How much frustration a ferromagnet on a modulated body-centred cubic lattice survives, J = (J₁, −1, −0.5)

Spins 1/2 sit on an infinite body-centred cubic lattice with a periodic pattern of couplings. Its 3D cell has three sites (A, B1, B2), and B1(−1,1,0) is B1 shifted by (−1,1,0) cells. Each cell's twelve bonds form three symmetry classes:
class 1, J₁ > 0: A–B1, A–B1(−1,1,0), A–B2, A–B2(1,1,0) (making sheets)
class 2, J₂ = −1: A–B1(−1,0,0), A–B1(0,1,0), A–B2(1,0,0), A–B2(0,1,0) (making sheets)
class 3, J₃ = −0.5: B1–B2(0,0,1), B1–B2(1,0,1), B1–B2(0,−1,1), B1–B2(1,−1,1) (making sheets)
H = Σ J Sᵢ·Sⱼ counts each bond once, with ħ = 1. Bound J₁*, the largest J₁ at which the fully polarized state is a ground state.

Bounds are rounded outwards (lower ones down, upper ones up). Gaps and percentages come from the printed bounds.

Let p₁, p₂, p₃ average the singlet projector Π = 1/4 − S·S by class. A cell's energy exceeds the polarized state's by −4J₁p₁ + 4p₂ + 2p₃. Three spins obey aΠ₁₂ + bΠ₂₃ ≥ Π₁₃/(1/a + 1/b) for a, b > 0, like conductances in series. The path A–B1(0,1,0)–B2(1,0,1)–B1 spans a class-1 bond. Sharing each ferromagnetic coupling among that path's symmetry copies gives 1 to its one class-2 bond and 1/4 to each of its two class-3 bonds. So J₁* ≥ 1/(1 + 2 × 4) = 1/9.

To test a magnon, tilt the spins by small angles proportional to u = 3, −2, −2 on A, B1, B2, changing sign with each step along the first or second axis. A bond's Π is then proportional to (Δu)², and by class Σ(Δu)² is 4 × 5² = 100, 4 × 1² = 4 and 2 × 4² = 32. So J₁* ≤ (4 + 0.5 × 32)/100 = 1/5 = 0.2.

Each of these optimized states lies below the polarized one for J₁ over its entry, by interval arithmetic.
state | J₁* ≤
six unentangled spins, repeated by (1,1,0) (1,0,−1) (1,−1,0), with p₁ = 0.19 | 0.215
one 12-site cluster, repeated by (2,2,0) (1,−1,0) (0,1,−1), with p₁ = 0.22 | 0.215
one 12-site cluster joined by three 4-site gates, repeated by (2,0,0) (1,0,−1) (0,2,0), with p₁ = 0.24 | 0.215
A search for compact bound states of two, three or four magnons found none that beats one magnon.

Spread the coefficients of −4J₁p₁ + 4p₂ + 2p₃ over a cluster to make an operator W, perhaps with added terms whose weights cancel over equivalent places. If W ≥ 0, then summing its symmetry copies shows that no state lies below the polarized one, so J₁* ≥ J₁. Here are six of 50 clusters tried with tuned weights, each the best trade-off of bound and simplicity in its size range, except IV, picked as a weaker contrast:
I, a square with two of its 22 neighbours: A, B2, B1(0,0,−1), B2(1,0,0), B1(0,1,−1), A(0,0,−1)
II, a square with four of its 22 neighbours: A, B2, B1(0,0,−1), B2(1,0,0), A(0,−1,0), B1(0,1,−1), A(0,0,−1), B2(1,−1,0)
III, a square with seven of its 22 neighbours: A, B1(−1,0,0), B2(0,0,1), B1(0,1,0), B1(−1,1,0), A(−1,0,1), B2(−1,0,1), B2(0,1,1), A(−1,0,0), A(0,1,0), B2(0,1,0)
IV, A with its eight neighbours and two further sites: A, B1(−1,0,0), B1(0,1,0), B2(1,0,0), B2(0,1,0), B2(0,0,1), B1(0,1,−1), B1, B2, B1(−1,1,0), B2(1,1,0)
V, a square with nine of its 22 neighbours: A, B1(−1,0,0), B2(0,0,1), B1(0,1,0), B1(−1,1,0), A(−1,0,1), B2(−1,0,1), B2(0,1,1), A(−1,0,0), A(0,1,0), B2(0,1,0), A(0,0,1), A(−1,−1,1)
VI, B1 with its eight neighbours and six further sites: B1, A, A(1,−1,0), B2(1,0,0), B2(0,0,1), B2(1,−1,1), A(0,−1,1), A(1,0,0), A(0,−1,0), B2(1,0,1), B2(0,−1,1), B1(1,0,0), B1(−1,0,0), B1(0,1,0), B1(0,−1,0)
The table has the best J₁ at which a search by Newton's method certified each, to 0.001, with the number of free weights in brackets.
cluster | sites | equal weights | tuned weights | added pair terms | added four-site terms | gap relative to 0.200 | seconds
I | 6 | 0.145 | 0.145 (5) | 0.145 (8) | 0.152 (21) | 24% | 0.3
II | 8 | 0.144 | 0.159 (9) | 0.160 (16) | 0.163 (71) | 19% | 1
III | 11 | 0.108 | 0.172 (9) | 0.173 (15) | 0.175 (65) | 13% | 46
IV | 11 | 0.111 | 0.111 (1) | 0.111 (2) | none free | 45% | 0.6
V | 13 | 0.122 | 0.178 (11) | 0.181 (23) | not run | 9.5% | 18
VI | 15 | 0.095 | 0.179 (9) | 0.183 (19) | not run | 8.5% | 37

At J₁ = 0.17, number the sites of III from 1 to 11 and share out these weights evenly:
Π, class 1, total −0.68: −0.2 over 1–5; −0.18 over 2–9, 4–10; −0.3 over 6–7, 6–8; 0 over 9–11, 10–11
Π, class 2, total 4: 1.4 over 1–2, 1–4; 0.1 over 1–11; 1.7 over 3–6; 0.8 over 5–9, 5–10
Π, class 3, total 2: 0.5 over 2–3, 3–4; 0.5 over 2–7, 4–8; 0.5 over 3–5; 0.5 over 5–7, 5–8
Interval Cholesky factorization proves W ≥ 0.0043 outside the polarized multiplet, where it vanishes, so J₁* ≥ 0.17. The table's 0.172 comes from a separate certificate at that J₁, with the weights tuned to seven decimals.

The best lower bound is the table's entry for VI with added pair terms, whose certificate isn't printed. So 0.183 ≤ J₁* ≤ 0.200. Cluster VI closes 81% of the distance from 1/9 to 0.200. No state tried beats the single magnon's 0.200, but the bounds leave room for one.